Casimir bounds for a Heisenberg magnet in a field on an infinite decorated chain of three sites per cell

Site i has spin sᵢ and spin vector Sᵢ (ħ = 1). H is the sum of h over all shifts of the site numbers by multiples of 3. Enclose the ground-state energy per cell, e₀, for
  (a) h = −S₁·S₂ + 3S₂·S₃ + S₂·S₅ + S₂·S₆ + 3S₃·S₆ − 6(S₁ᶻ + S₂ᶻ + S₃ᶻ), with spin 1 on site 1; 1/2 on sites 2 and 3
  (b) h = 2S₁·S₂ + 5S₂·S₃ + 2S₂·S₅ + 2S₂·S₆ + 2S₃·S₆ − 4(S₁ᶻ + S₂ᶻ + S₃ᶻ), with spin 3/2 on site 1; 1/2 on sites 2 and 3

Bounds are rounded outwards (lower ones down, upper ones up). Percentages come from the rounded numbers as printed.

(a) Giving each term its own lowest eigenvalue, e₀ ≥ −37/2. Larger blocks can do better, and the addition of angular momenta solves some of them. Translates of a term count as the same term.

If the spins of two groups of sites add up to p ≥ q, the scalar product of their spin vectors is at least −q(p + 1). Two groups of sites whose spins add up to p and q have, at total spin S, a scalar product of at least [S(S+1) − p(p+1) − q(q+1)]/2. When a block's field μ equals one of its allowed values of S, S(S+1)/2 − μS is least there. Allowing single bonds to take shares of the field, write h as the sum of the left sides in
  −S₁·S₂ ≥ −1/2
  6(−S₁ᶻ) ≥ −6
  S₅·S₂ − (S₂ + S₅)ᶻ ≥ (2 − 2·(3/4))/2 − 1 = −3/4
  3[S₂·S₃ − (S₂ + S₃)ᶻ] ≥ 3[(2 − 2·(3/4))/2 − 1] = −9/4
  S₂·S₆ − (S₂ + S₆)ᶻ ≥ −3/4
  2S₆·S₃ ≥ −2·(1/2)·(3/2) = −3/2
  S₆·S₃ − (S₃ + S₆)ᶻ ≥ −3/4
The shared terms add up: −1·2 − 3 − 1 = −6 for S₂ᶻ; −3 − 1 − 1·2 = −6 for S₃ᶻ; 2 + 1 = 3 for S₃·S₆. So e₀ ≥ −25/2 = −12.5.

Allowing stars (a site with some of its neighbours), write h as the sum of the left sides in
  −S₁·S₂ ≥ −1/2
  6(−S₁ᶻ) ≥ −6
  S₅·S₂ − (S₂ + S₅)ᶻ ≥ −3/4
  (28/19)[S₂·S₃ − (S₂ + S₃)ᶻ] ≥ (28/19)[(2 − 2·(3/4))/2 − 1] = −21/19
  (31/19)[S₆·S₃ − (S₃ + S₆)ᶻ] ≥ (31/19)[(2 − 2·(3/4))/2 − 1] = −93/76
  (16/19)[S₆·(S₂ + S₅) − (3/2)(S₂ + S₅ + S₆)ᶻ] ≥ (16/19)[(15/4 − 3/4 − 2)/2 − 9/4] = −28/19
  (10/19)S₆·(S₃ + S₅ + S₉) ≥ −(10/19)·(1/2)·(5/2) = −25/38
  (3/19)S₆·(S₂ + S₃ + S₅ + S₉) ≥ −(3/19)·(1/2)·3 = −9/38
Here −1·2 − 28/19 − (16/19)·3 = −6 for S₂ᶻ; 28/19 + 16/19 + 10/19 + 3/19 = 3 for S₂·S₃; −28/19 − (31/19)·2 − (16/19)·(3/2) = −6 for S₃ᶻ; 31/19 + (10/19)·2 + (3/19)·2 = 3 for S₃·S₆; 16/19 + 3/19 = 1 for S₂·S₆. So e₀ ≥ −227/19 ≥ −11.9474.

Over all pairs of a group with total spin S, Σ Sᵢ·Sⱼ = [S(S+1) − Σ sᵢ(sᵢ+1)]/2. Allowing fully connected groups, write h as the sum of the left sides in
  −S₁·S₂ ≥ −1/2
  6(−S₁ᶻ) ≥ −6
  (3/2)[S₂·S₃ − (S₂ + S₃)ᶻ] ≥ (3/2)[(2 − 2·(3/4))/2 − 1] = −9/8
  (1/2)[S₅·(S₂ + S₈) − (3/2)(S₂ + S₅ + S₈)ᶻ] ≥ (1/2)[(15/4 − 3/4 − 2)/2 − 9/4] = −7/8
  (1/2)[S₆·(S₃ + S₅) − (3/2)(S₃ + S₅ + S₆)ᶻ] ≥ −7/8
  (3/4)S₆·(S₃ + S₉) ≥ −(3/4)·(1/2)·2 = −3/4
  S₂·S₃ + S₂·S₆ + S₃·S₆ − (3/2)(S₂ + S₃ + S₆)ᶻ ≥ (15/4 − 3·(3/4))/2 − 9/4 = −3/2
Here 3/2 + 1/2 + 1 = 3 for S₂·S₃; −3/2 − (1/2)·(9/2) − (1/2)·(3/2) − 1·(3/2) = −6 for S₂ᶻ; −3/2 − (1/2)·3 − 1·3 = −6 for S₃ᶻ; (1/2)·2 = 1 for S₂·S₅; 1/2 + (3/4)·2 + 1 = 3 for S₃·S₆. So e₀ ≥ −93/8 = −11.625. Allowing bipartite blocks (two groups with every bond between them) gains nothing.

For an upper bound, take the state, repeated every six sites, with
  S₉ and S₆ + S₈ (spin 1) coupled to spin 1/2 up, with scalar product −1 and ⟨S₆ᶻ⟩ = ⟨S₈ᶻ⟩ = 1/3, ⟨S₉ᶻ⟩ = −1/6
  S₁ᶻ = S₄ᶻ = 1, S₅ᶻ = 1/2
In a group of sites at its largest spin p, Sᵢ acts as sᵢ/p times the group's spin, and an inner bond gives sᵢsⱼ. The moments follow from a rule: if spins p and q are coupled to total spin S with Sᶻ = S, the first has the mean z component [S(S+1) + p(p+1) − q(q+1)]/(2S + 2). A bond between separate factors of the state gives ⟨Sᵢᶻ⟩⟨Sⱼᶻ⟩. Two cells give e₀ ≤ [−1/3 + 3·(−1/2) + (1/3)·(1/2) + (1/3)·(1/3) + 3·(−1/6)·(1/3) − 1/2 + 3·(1/2)·(1/3) + (1/2)·(1/3) + (1/2)·(−1/6) + 3·(−1/2) − 6·3]/2 = −761/72 ≤ −10.5694.

Hence −11.625 ≤ e₀ ≤ −10.5694, a gap of 10% of the trial energy's depth below the spectrum's mean (at 0). A ring of 9 sites gives −10.801 (uncertified).

(b) Term by term, e₀ ≥ −83/4.

Allowing single bonds to take shares of the field, write h as the sum of the left sides in
  2[S₁·S₂ − 2(S₁ + S₂)ᶻ] ≥ 2[(6 − 15/4 − 3/4)/2 − 4] = −13/2
  2S₅·S₂ ≥ −3/2
  5S₂·S₃ ≥ −5·(1/2)·(3/2) = −15/4
  2S₂·S₆ ≥ −3/2
  2[S₆·S₃ − (S₃ + S₆)ᶻ] ≥ 2[(2 − 2·(3/4))/2 − 1] = −3/2
Here −2·2 = −4 for S₁ᶻ, S₂ᶻ, S₃ᶻ. So e₀ ≥ −59/4 = −14.75.

Allowing stars, write h as the sum of the left sides in
  (7/5)S₂·S₃ ≥ −(7/5)·(1/2)·(3/2) = −21/20
  (8/5)[S₂·(S₁ + S₃) − (5/2)(S₁ + S₂ + S₃)ᶻ] ≥ (8/5)[(35/4 − 3/4 − 6)/2 − 25/4] = −42/5
  (3/5)S₅·(S₂ + S₆ + S₈ + S₉) ≥ −(3/5)·(1/2)·3 = −9/10
  (2/5)S₅·(S₂ + S₄ + S₆ + S₈ + S₉) ≥ −(2/5)·(1/2)·(9/2) = −9/10
  S₆·(S₂ + S₃ + S₅ + S₉) ≥ −(1/2)·3 = −3/2
Here 7/5 + 8/5 + 3/5 + 2/5 + 1 = 5 for S₂·S₃; 8/5 + 2/5 = 2 for S₁·S₂; −(8/5)·(5/2) = −4 for S₂ᶻ, S₁ᶻ, S₃ᶻ; (3/5)·2 + (2/5)·2 = 2 for S₂·S₅; 3/5 + 2/5 + 1 = 2 for S₂·S₆; 1·2 = 2 for S₃·S₆. So e₀ ≥ −51/4 = −12.75.

Allowing fully connected groups, write h as the sum of the left sides in
  (2/5)S₂·S₃ ≥ −(2/5)·(1/2)·(3/2) = −3/10
  (8/5)[S₂·(S₁ + S₃) − (5/2)(S₁ + S₂ + S₃)ᶻ] ≥ −42/5
  (3/5)S₅·(S₂ + S₆ + S₈) ≥ −(3/5)·(1/2)·(5/2) = −3/4
  (2/5)S₅·(S₂ + S₄ + S₆ + S₈) ≥ −(2/5)·(1/2)·4 = −4/5
  2[S₂·S₃ + S₂·S₆ + S₃·S₆] ≥ 2(3/4 − 3·(3/4))/2 = −3/2
Here 2/5 + 8/5 + 3/5 + 2/5 + 2 = 5 for S₂·S₃; 8/5 + 2/5 = 2 for S₁·S₂; −(8/5)·(5/2) = −4 for S₂ᶻ, S₁ᶻ, S₃ᶻ; (3/5)·2 + (2/5)·2 = 2 for S₂·S₅. So e₀ ≥ −47/4 = −11.75. Allowing bipartite blocks gains nothing.

For an upper bound, take the state, repeated every six sites, with
  S₁ + S₃ (spin 2) and S₂ coupled to spin 3/2 up, with scalar product −3/2 and ⟨S₁ᶻ⟩ = 27/20, ⟨S₂ᶻ⟩ = −3/10, ⟨S₃ᶻ⟩ = 9/20
  the singlet S₅·S₆ = −3/4
  S₄ᶻ = 3/2
Two cells give e₀ ≤ [2·(−9/8) + 5·(−3/8) + 5·(−3/4) − 4·3]/2 = −159/16 = −9.9375.

Hence −11.75 ≤ e₀ ≤ −9.9375, a gap of 18% of the trial energy's depth below the spectrum's mean (at 0). A ring of 9 sites gives −10.477.